Two-electron density-matrix bounds for SiNS, (9e, 8o)

The model geometry is linear, with these bond lengths in Å: Si–N 1.61; N–S 1.59. H is the Coulomb Hamiltonian of 9 electrons in the 8 natural orbitals of a ²B₁ CASSCF/def2-SVP solution, with 14 inner orbitals (10 a₁, 2 b₁, 2 b₂) kept full. This finite model is defined by its integrals in double precision, and its lower bounds say nothing about the continuum.

Orbitals (C2v labels; main atomic weights):
1 (b₂): S 3pπ
2 (a₁): σ(N–S); S 3p 41%, N 2p 40%
3 (b₁): π(Si–N, N–S); N 2p 67%, S 3p 20%
4 (b₂): π(Si–N); N 2p 66%, Si 3p 32%
5 (b₁): mixed π; S 3p 76%, Si 3p 13%
6 (b₂): π*(Si–N); Si 3p 59%, N 2p 29%
7 (b₁): π*(Si–N); Si 3p 59%, N 2p 23%, non-valence 15%
8 (a₁): σ*(N–S); S 3p 50%, N 2p 24%

The determinant Φ with occupations |22221000⟩ and unpaired spins up lies at −740.5835 hartree. E is H's lowest doublet eigenvalue, in millihartree (mEh) from there, and −E will be called the correlation energy. How closely does each positivity condition bound E, and what does it forbid?

Energy bounds are rounded outwards (lower ones down, upper ones up). The gaps and percentages that follow come from the printed numbers, and are rounded down where marked ≥.

⟨H⟩ is linear in the one- and two-electron density matrices (the moments), so its minimum under conditions that every state obeys is a lower bound, here certified in interval arithmetic. The minimizing moments are called the optimum. With annihilators a, occupations n = a†a and their total N, ⟨B†B⟩ ≥ 0 for any linear combination B of monomials aa (D), a†a† (Q) or a†a (G). For aaa (T1) or a†aa (T2), the three-electron terms cancel in ⟨B†B + BB†⟩ ≥ 0. With S_z = S = 1/2, the sum rules are ⟨X(N↑ − 5)⟩ = ⟨X(N↓ − 4)⟩ = ⟨XS₊⟩ = 0 for X = 1 or a†a. They fix 10 ↑↑, 20 ↑↓ and 6 ↓↓ electron pairs, and 3, 12 and 6 hole pairs. The 840 distinct moments fill blocks of these sizes.
operators | A₁ | A₂ | B₁ | B₂
D, Q, ΔS_z = 0 | 22 | 18 | 12 | 12
D, Q, ΔS_z = ±1 | 7 | 9 | 6 | 6
G, ΔS_z = 0 | 44 | 36 | 24 | 24
G, ΔS_z = ±1 | 22 | 18 | 12 | 12
T1, ΔS_z = ±1/2 | 50 | 54 | 60 | 60
T1, ΔS_z = ±3/2 | 12 | 18 | 13 | 13
T2, ΔS_z = ±1/2 | 166 | 162 | 204 | 204
T2, ΔS_z = ±3/2 | 50 | 54 | 60 | 60

H couples Φ by V = 135 mEh to a function with occupations |22201200⟩ that lies Δ = 732 above it, so those two alone reach about Δ/2 − √(V² + Δ²/4) = −24. Full CI (602 ²B₁ functions) gives a state Ψ with the leading weights |22221000⟩ 0.928, |22201200⟩ 0.018, |22111110⟩ 0.013, |22021020⟩ 0.0059, |20221002⟩ 0.0054, |21121011⟩ 0.0048 and occupations 1.993, 1.973, 1.955, 1.939, 1.002, 0.068, 0.043, 0.027. Another doublet lies only about 4.6 mEh higher, so an optimum may resemble a mixture of states more than Ψ. Ψ proves E ≤ −102.795 and is numerically exact, so a lower bound's gap to that is its own slack. Among cheaper upper bounds, CISD (75 functions) gives −96.5, CISDT (253 functions) gives −97.2 and CISDTQ (469 functions) gives −102.689, with excitations counted by orbital occupations.

In the ladder, Pauli caps each spin orbital at one electron. An eigenvalue is the least value of a condition's mean square over B with coefficients of norm 1, and the last column has those below −10⁻⁵ of the next two conditions, at each optimum.
conditions | E ≥ | gap | gap over −E | seconds | eigenvalues
D | −3495 | 3392.205 | 3300% | 0.5 | Q −2.1, G −8.7
D+Pauli | −3408 | 3305.205 | 3215% | 0.4 | Q −1.0, G −5.6
DQ | −702 | 599.205 | 583% | 0.6 | G −1.2, T1 −0.35
DG | −124.6 | 21.805 | 21% | 0.9 | Q −0.057, T1 −0.058
DQG | −115.04 | 12.245 | 12% | 1.0 | T1 −0.013, T2 −0.017
DQG+T1 | −109.06 | 6.265 | 6.1% | 1.9 | T2 −0.0045
DQG+T2 | −103.628 | 0.833 | 0.81% | 16 | T1 −0.00005
DQG+T1+T2 | −103.628 | 0.833 | 0.81% | 16 | –

D alone lets orbital 2 [σ(N–S)] hold 2.54 electrons, and Pauli closes 2.6% of the D gap.

The D+Pauli optimum violates Q, for example on orbitals 1 [S 3pπ] and 5 [mixed π]. For B = a†₁↑a†₅↓, B†B = (1−n₁↑)(1−n₅↓) = 1 − n₁↑ − n₅↓ + n₁↑n₅↓ has the mean 0.001 in Ψ, but −0.731 in that optimum. In all, Q closes 82% of the D+Pauli gap. Imposing this inequality alone gives E ≥ −3395, or 0.5% of the gain from Q. All of Q on these 2 orbitals gives E ≥ −3271, or 5.1% of that gain.

The DQ optimum violates G, for example on orbitals 4 [π(Si–N)], 6 [π*(Si–N)] and 8 [σ*(N–S)]. Take B₁ = a†₄↓a₈↑ and B₂ = a†₆↓a₈↑.
rounded mean of | Ψ | DQ
B₁†B₁ = (1−n₄↓)n₈↑ = n₈↑ − n₄↓n₈↑ | 0.002 | 0.048
B₂†B₂ = (1−n₆↓)n₈↑ = n₈↑ − n₆↓n₈↑ | 0.011 | −0.016
B₁†B₂ = −n₈↑a†₆↓a₄↓ | 0.000 | 0.158
The last column's −0.016 for B₂ is already impossible, and the cross term makes it worse. For B = B₁ − B₂, ⟨B†B⟩ = 0.048 − 0.016 − 2×0.158 = −0.284, against 0.013 in Ψ. In all, G closes 98% of the DQ gap. Imposing this 2×2 block alone gains next to nothing. All of G on these 3 orbitals gives E ≥ −695, or 1.2% of the gain from G.

The DG optimum violates Q, for example on orbitals 1 [S 3pπ], 3 [π(Si–N, N–S)], 4 [π(Si–N)] and 5 [mixed π]. Take B₁ = a†₃↓a†₄↓ and B₂ = a†₁↓a†₅↓.
rounded mean of | Ψ | DG
B₁†B₁ = (1−n₃↓)(1−n₄↓) = 1 − n₃↓ − n₄↓ + n₃↓n₄↓ | 0.003 | 0.014
B₂†B₂ = (1−n₁↓)(1−n₅↓) = 1 − n₁↓ − n₅↓ + n₁↓n₅↓ | 0.002 | 0.004
B₁†B₂ = a₄↓a₃↓a†₁↓a†₅↓ = a†₁↓a†₅↓a₄↓a₃↓ | 0.000 | −0.046
In the last column the cross term's size exceeds the Cauchy–Schwarz limit √(0.014×0.004) = 0.007. For B = B₁ + B₂, ⟨B†B⟩ = 0.014 + 0.004 − 2×0.046 = −0.074, against 0.005 in Ψ. In all, Q closes 44% of the DG gap. Imposing this 2×2 block alone gives E ≥ −123.6, or 10% of the gain from Q. All of Q on these 4 orbitals gives E ≥ −122.13, or 26% of that gain.

The DQG optimum violates T1, for example on orbitals 3 [π(Si–N, N–S)], 5 [mixed π] and 7 [π*(Si–N)]. For B = a₇↓a₅↓a₃↓ (braces are anticommutators), {B†, B} = n₃↓n₅↓n₇↓ + (1−n₃↓)(1−n₅↓)(1−n₇↓) = 1 − n₃↓ − n₅↓ − n₇↓ + n₃↓n₅↓ + n₃↓n₇↓ + n₅↓n₇↓ has the mean 0.001 in Ψ, but −0.011 in that optimum. In all, T1 closes 49% of the DQG gap. Imposing this inequality alone gives E ≥ −114.90, or 2.3% of the gain from T1. All of T1 on these 3 orbitals gives E ≥ −114.81, or 3.8% of that gain.

The DQG optimum violates T2, for example on orbitals 1 [S 3pπ], 3 [π(Si–N, N–S)], 4 [π(Si–N)] and 6, 7 [π*(Si–N)]. Take B₁ = a†₇↓a₆↓a₁↓ and B₂ = a†₃↓a₄↓a₁↓.
rounded mean of | Ψ | DQG
{B₁†, B₁} = n₁↓n₆↓(1−n₇↓) + (1−n₁↓)(1−n₆↓)n₇↓ = n₇↓ + n₁↓n₆↓ − n₁↓n₇↓ − n₆↓n₇↓ | 0.028 | 0.017
{B₂†, B₂} = n₁↓(1−n₃↓)n₄↓ + (1−n₁↓)n₃↓(1−n₄↓) | 0.022 | 0.002
{B₁†, B₂} = [n₁↓ + (1−n₁↓)]a†₃↓a†₆↓a₇↓a₄↓ = a†₃↓a†₆↓a₇↓a₄↓ | 0.018 | 0.017
In the last column the cross term's size exceeds the Cauchy–Schwarz limit √(0.017×0.002) = 0.006. For B = B₁ − B₂, ⟨B†B + BB†⟩ = 0.017 + 0.002 − 2×0.017 = −0.015, against 0.014 in Ψ. In all, T2 closes 93% of the DQG gap. Imposing this 2×2 block alone gives E ≥ −114.95, or 0.8% of the gain from T2. All of T2 on these 5 orbitals gives E ≥ −113.99, or 9.2% of that gain.

The DQG+T1 optimum violates T2, for example on orbitals 2 [σ(N–S)], 3 [π(Si–N, N–S)], 4 [π(Si–N)], 6, 7 [π*(Si–N)] and 8 [σ*(N–S)]. Take B₁ = a†₄↑a₆↓a₂↓, B₂ = a†₃↑a₇↓a₂↓ and B₃ = a†₂↑a₈↓a₂↓.
rounded mean of | Ψ | DQG+T1
{B₁†, B₁} = n₂↓(1−n₄↑)n₆↓ + (1−n₂↓)n₄↑(1−n₆↓) = n₄↑ − n₂↓n₄↑ + n₂↓n₆↓ − n₄↑n₆↓ | 0.0298 | 0.0310
{B₂†, B₂} = n₂↓(1−n₃↑)n₇↓ + (1−n₂↓)n₃↑(1−n₇↓) | 0.0168 | 0.0185
{B₃†, B₃} = (1−n₂↑)n₂↓n₈↓ + n₂↑(1−n₂↓)(1−n₈↓) | 0.0015 | 0.0011
{B₁†, B₂} = −[n₂↓ + (1−n₂↓)]a†₃↑a†₆↓a₇↓a₄↑ = −a†₃↑a†₆↓a₇↓a₄↑ | −0.0045 | −0.0056
{B₁†, B₃} = −[n₂↓ + (1−n₂↓)]a†₂↑a†₆↓a₈↓a₄↑ = −a†₂↑a†₆↓a₈↓a₄↑ | −0.0043 | −0.0060
{B₂†, B₃} = −[n₂↓ + (1−n₂↓)]a†₂↑a†₇↓a₈↓a₃↑ = −a†₂↑a†₇↓a₈↓a₃↑ | 0.0029 | 0.0039
For B = B₁ − B₂ + 5B₃, the last column gives ⟨B†B + BB†⟩ = 0.0310 + 0.0185 + 25×0.0011 + 2×0.0056 − 10×0.0060 − 10×0.0039 = −0.0108, against 0.0211 in Ψ. In all, T2 closes 87% of the DQG+T1 gap. Imposing this 3×3 block alone gives E ≥ −109.03, or 0.6% of the gain from T2. All of T2 on these 6 orbitals gives E ≥ −108.73, or 6.1% of that gain.

The optima's moments, here and above, are uncertified. In this selection, n with no arrow counts both spins, and S is an orbital's spin.
rounded mean of | Ψ | DQG+T1+T2 | DQG+T1 | DQG | DQ
n₁ | 1.993 | 1.984 | 1.877 | 1.802 | 1.464
n₂ | 1.973 | 1.972 | 1.971 | 1.968 | 1.662
n₃ | 1.955 | 1.953 | 1.952 | 1.953 | 1.629
n₄ | 1.939 | 1.934 | 1.882 | 1.844 | 1.500
n₅ | 1.002 | 1.014 | 1.160 | 1.267 | 1.344
n₆ | 0.068 | 0.069 | 0.073 | 0.078 | 0.480
n₇ | 0.043 | 0.045 | 0.051 | 0.054 | 0.448
n₈ | 0.027 | 0.028 | 0.033 | 0.034 | 0.472
a†₆↑a†₆↓a₄↓a₄↑ | −0.136 | −0.136 | −0.135 | −0.138 | −0.222
a†₇↑a†₇↓a₃↓a₃↑ | −0.079 | −0.080 | −0.083 | −0.085 | −0.210
a†₈↑a†₈↓a₂↓a₂↑ | −0.076 | −0.077 | −0.080 | −0.082 | −0.189
S₄·S₆ | −0.013 | −0.013 | −0.013 | −0.011 | 0.018
S₃·S₇ | −0.011 | −0.011 | −0.012 | −0.012 | −0.001

So −103.628 ≤ E ≤ −102.795. CISD provably holds at least 96.5/115.04 ≥ 83.8% of the correlation energy by DQG, and 96.5/103.628 ≥ 93.1% by DQG+T1+T2.